Is the CCSD density matrix that of any state? SiF₂ with Si–F1 at 3.3 Å, (6e, 6o)

The model geometry is C2v, with these bond lengths in Å: each Si–F 1.63. Angle: F1–Si–F2 100°. From there Si–F1 is set to 3.3 Å, the pieces moving rigidly. H is the Coulomb Hamiltonian of 6 electrons in the 6 natural orbitals of a ¹A′ CASSCF/def2-SVP solution, with 13 inner orbitals (10 a′, 3 a″) kept full. This finite model is defined by its integrals in double precision, and its lower bounds say nothing about the continuum.

Orbitals (Cs labels; main atomic weights; outer means beyond the valence shells):
1 (a′): σ(Si–F2); F2 2p 73%, Si 3s 9%
2 (a′): on Si; Si 3s 81%, Si 3p 14%
3 (a′): σ(Si–F1); F1 2p 61%, Si 3p 38%
4 (a′): σ*(Si–F1); Si 3p 57%, F1 2p 38%
5 (a″): Si 3pπ
6 (a′): partly outer

The determinant Φ with occupations |222000⟩ lies at −487.3321 hartree. E is H's lowest singlet eigenvalue, in millihartree (mEh) from there, and −E will be called the correlation energy. Which positivity conditions do the CCSD moments break, and does that take the CCSD energy below E?

Energy bounds are rounded outwards (lower ones down, upper ones up), and the Hartree–Fock, MP2, CCSD and CCSD(T) energies towards E. The bounds' gaps, and the percentages that follow, come from the printed numbers.

⟨H⟩ is linear in the one- and two-electron density matrices (the moments), so its minimum under conditions that every state obeys is a lower bound, here certified in interval arithmetic. The minimizing moments are called the optimum. With annihilators a, occupations n = a†a and their total N, ⟨B†B⟩ ≥ 0 for any linear combination B of monomials aa (D), a†a† (Q) or a†a (G). For aaa (T1) or a†aa (T2), the three-electron terms cancel in ⟨B†B + BB†⟩ ≥ 0. The moments are spin-invariant, and obey the sum rules ⟨X(N − 6)⟩ = ⟨XS_z⟩ = 0 for X = 1 or a†a.

Full CI (100 ¹A′ functions) gives a state Ψ with the leading weights |222000⟩ 0.719, |220200⟩ 0.246, |202020⟩ 0.019, |200220⟩ 0.0066, |022002⟩ 0.0040, |211020⟩ 0.0017. Ψ proves E ≤ −170.102 and is numerically exact, so a lower bound's gap to that is its own slack. MP2, CCSD (iterated from the CISD amplitudes) and CCSD(T) are floating-point values for the same H, on the restricted Hartree–Fock solution that Φ relaxes to. Its HOMO–LUMO gap is 0.29 hartree. In mEh from Φ, it lies at −28.408, MP2 at −112.442, CCSD at −169.981 and CCSD(T) at −170.043.

The CCSD moments are symmetrized matrix elements between its left (Λ) and right states. They obey the sum rules and give its energy, but since the two states differ, squares need not be positive. Like the optima, they are uncertified. In this selection, n with no arrow counts both spins.
rounded mean of | Ψ | CCSD | DQG+T1+T2 | DQG
n₁ | 1.988 | 1.988 | 1.988 | 1.987
n₂ | 1.944 | 1.945 | 1.944 | 1.936
n₃ | 1.489 | 1.490 | 1.489 | 1.487
n₄ | 0.510 | 0.510 | 0.510 | 0.510
n₅ | 0.056 | 0.054 | 0.056 | 0.066
n₆ | 0.013 | 0.013 | 0.013 | 0.014
a†₄↑a†₄↓a₃↓a₃↑ | −0.435 | −0.435 | −0.435 | −0.429
a†₅↑a†₅↓a₂↓a₂↑ | −0.158 | −0.158 | −0.158 | −0.164
a†₆↑a†₆↓a₁↓a₁↑ | −0.074 | −0.074 | −0.074 | −0.076

An eigenvalue is the least value of a condition's mean square over B with coefficients of norm 1. For the CCSD moments:
condition | eigenvalue | its operator B
D | −0.0010 | 0.75 a₅↓a₅↑ − 0.51 a₄↓a₄↑ − 0.29 a₃↓a₃↑ − 0.19 a₄↓a₃↑ + 0.19 a₄↑a₃↓ + …
Q | −0.0010 | 0.57 a†₂↑a†₃↓ − 0.57 a†₂↓a†₃↑ + 0.52 a†₂↑a†₂↓ + 0.16 a†₃↑a†₄↓ − 0.16 a†₃↓a†₄↑ + …
G | −0.00078 | 0.79 a†₃↓a₅↓ + 0.60 a†₂↓a₅↓ + …
T1 | −0.00043 | 0.54 a₄↑a₃↓a₂↑ − 0.53 a₄↓a₃↑a₂↑ + 0.46 a₅↓a₅↑a₂↑ − 0.41 a₄↓a₄↑a₃↑ + 0.13 a₅↓a₅↑a₁↑ + …
T2 | −0.0048 | 0.52 a†₃↓a₄↓a₄↑ − 0.46 n₄↑a₃↑ − 0.45 n₄↓a₃↑ + 0.28 n₃↓a₃↑ + 0.21 n₅↑a₂↑ + …

CCSD violates D, for example on orbitals 4 [σ*(Si–F1)] and 5 [Si 3pπ]. For B = a₅↑a₄↑, B†B = n₄↑n₅↑ has the mean 0.0068 in Ψ, but −0.0004 in CCSD.

CCSD violates Q, for example on orbitals 2 [on Si] and 3 [σ(Si–F1)]. For B = a†₂↑a†₃↑, B†B = (1−n₂↑)(1−n₃↑) = 1 − n₂↑ − n₃↑ + n₂↑n₃↑ has the mean 0.0069 in Ψ, but −0.0004 in CCSD.

CCSD violates G, for example on orbitals 2 [on Si], 3 [σ(Si–F1)] and 5 [Si 3pπ]. Take B₁ = a†₂↑a₅↑ and B₂ = a†₃↑a₅↑.
rounded mean of | Ψ | CCSD
B₁†B₁ = (1−n₂↑)n₅↑ = n₅↑ − n₂↑n₅↑ | 0.0268 | 0.0265
B₂†B₂ = (1−n₃↑)n₅↑ = n₅↑ − n₃↑n₅↑ | 0.0078 | 0.0002
B₁†B₂ = −n₅↑a†₃↑a₂↑ | −0.0042 | −0.0041
In the last column the cross term's size exceeds the Cauchy–Schwarz limit √(0.0265×0.0002) = 0.0023. For B = B₁ + 5B₂, ⟨B†B⟩ = 0.0265 + 25×0.0002 − 10×0.0041 = −0.0095, against 0.1798 in Ψ.

CCSD violates T1, for example on orbitals 2 [on Si], 3 [σ(Si–F1)], 4 [σ*(Si–F1)] and 5 [Si 3pπ]. Take B₁ = a₅↑a₃↓a₂↑ and B₂ = a₅↑a₄↑a₃↓ (braces are anticommutators).
rounded mean of | Ψ | CCSD
{B₁†, B₁} = n₂↑n₃↓n₅↑ + (1−n₂↑)(1−n₃↓)(1−n₅↑) = 1 − n₂↑ − n₃↓ − n₅↑ + n₂↑n₃↓ + n₂↑n₅↑ + n₃↓n₅↑ | 0.00117 | 0.00079
{B₂†, B₂} = n₃↓n₄↑n₅↑ + (1−n₃↓)(1−n₄↑)(1−n₅↑) | 0.00001 | 0.00001
{B₁†, B₂} = −[n₃↓n₅↑ − (1−n₃↓)(1−n₅↑)]a†₂↑a₄↑ = (1 − n₃↓ − n₅↑)a†₂↑a₄↑ | −0.00003 | 0.00036
In the last column the cross term's size exceeds the Cauchy–Schwarz limit √(0.00079×0.00001) = 0.00009. For B = B₁ − 2B₂, ⟨B†B + BB†⟩ = 0.00079 + 4×0.00001 − 4×0.00036 = −0.00061, against 0.00133 in Ψ.

CCSD violates T2, for example on orbitals 2 [on Si], 3 [σ(Si–F1)] and 4 [σ*(Si–F1)]. Take B₁ = a†₄↓a₃↓a₃↑, B₂ = n₂↑a₄↑ and B₃ = n₄↓a₄↑, with {B₁†, B₂} = 0.
rounded mean of | Ψ | CCSD
{B₁†, B₁} = n₃↑n₃↓(1−n₄↓) + (1−n₃↑)(1−n₃↓)n₄↓ = n₄↓ + n₃↑n₃↓ − n₃↑n₄↓ − n₃↓n₄↓ | 0.9974 | 0.9981
{B₂†, B₂} = n₂↑n₄↑ + n₂↑(1−n₄↑) | 0.9719 | 0.9723
{B₃†, B₃} = n₄↑n₄↓ + (1−n₄↑)n₄↓ | 0.2551 | 0.2550
{B₁†, B₃} = a†₃↑a†₃↓a₄↓a†₄↓a₄↓a₄↑ = a†₃↑a†₃↓a₄↓a₄↑ | −0.4346 | −0.4350
{B₂†, B₃} = n₂↑n₄↑n₄↓ + n₂↑(1−n₄↑)n₄↓ = n₂↑n₄↓ | 0.2477 | 0.2549
For B = 5B₁ − 3B₂ + 11B₃, the last column gives ⟨B†B + BB†⟩ = 25×0.9981 + 9×0.9723 + 121×0.2550 − 110×0.4350 − 66×0.2549 = −0.1152, against 0.3950 in Ψ.

The lower bounds L are:
conditions | L | gap over −E | seconds
DQ | −196.849 | 16% | 0.06
DQG | −172.052 | 1.1% | 0.1
DQG+T1 | −170.389 | 0.17% | 0.2
DQG+T1+T2 | −170.110 | 0.0047% | 1.0
Each comes with an identity ⟨H⟩ − L = a sum of squares, which holds for any moments that obey the sum rules. Split by condition, the certificates found give, in mEh:
certificate | moments | D | Q | G | T1 | T2 | rounding | ⟨H⟩ − L
DQ | Ψ | 12.240 | 14.506 | – | – | – | 0.001 | 26.747
DQ | CCSD | 12.111 | 14.758 | – | – | – | −0.001 | 26.868
DQG | Ψ | 0.118 | 0.624 | 1.206 | – | – | 0.002 | 1.950
DQG | CCSD | 0.204 | 0.793 | 1.074 | – | – | 0.000 | 2.071
DQG+T1 | Ψ | 0.012 | 0.050 | 0.098 | 0.125 | – | 0.002 | 0.287
DQG+T1 | CCSD | 0.038 | 0.099 | 0.135 | 0.137 | – | −0.001 | 0.408
DQG+T1+T2 | Ψ | 0.001 | 0.000 | 0.000 | 0.001 | 0.005 | 0.001 | 0.008
DQG+T1+T2 | CCSD | 0.045 | 0.055 | 0.007 | 0.000 | 0.021 | 0.001 | 0.129

CCSD is at least 0.121 mEh above E (about 0.071% of −E), although no state has its moments. CCSD(T) is at least 0.059 mEh above E (about 0.035% of −E). MP2 is at least 57.660 mEh above E (about 34% of −E).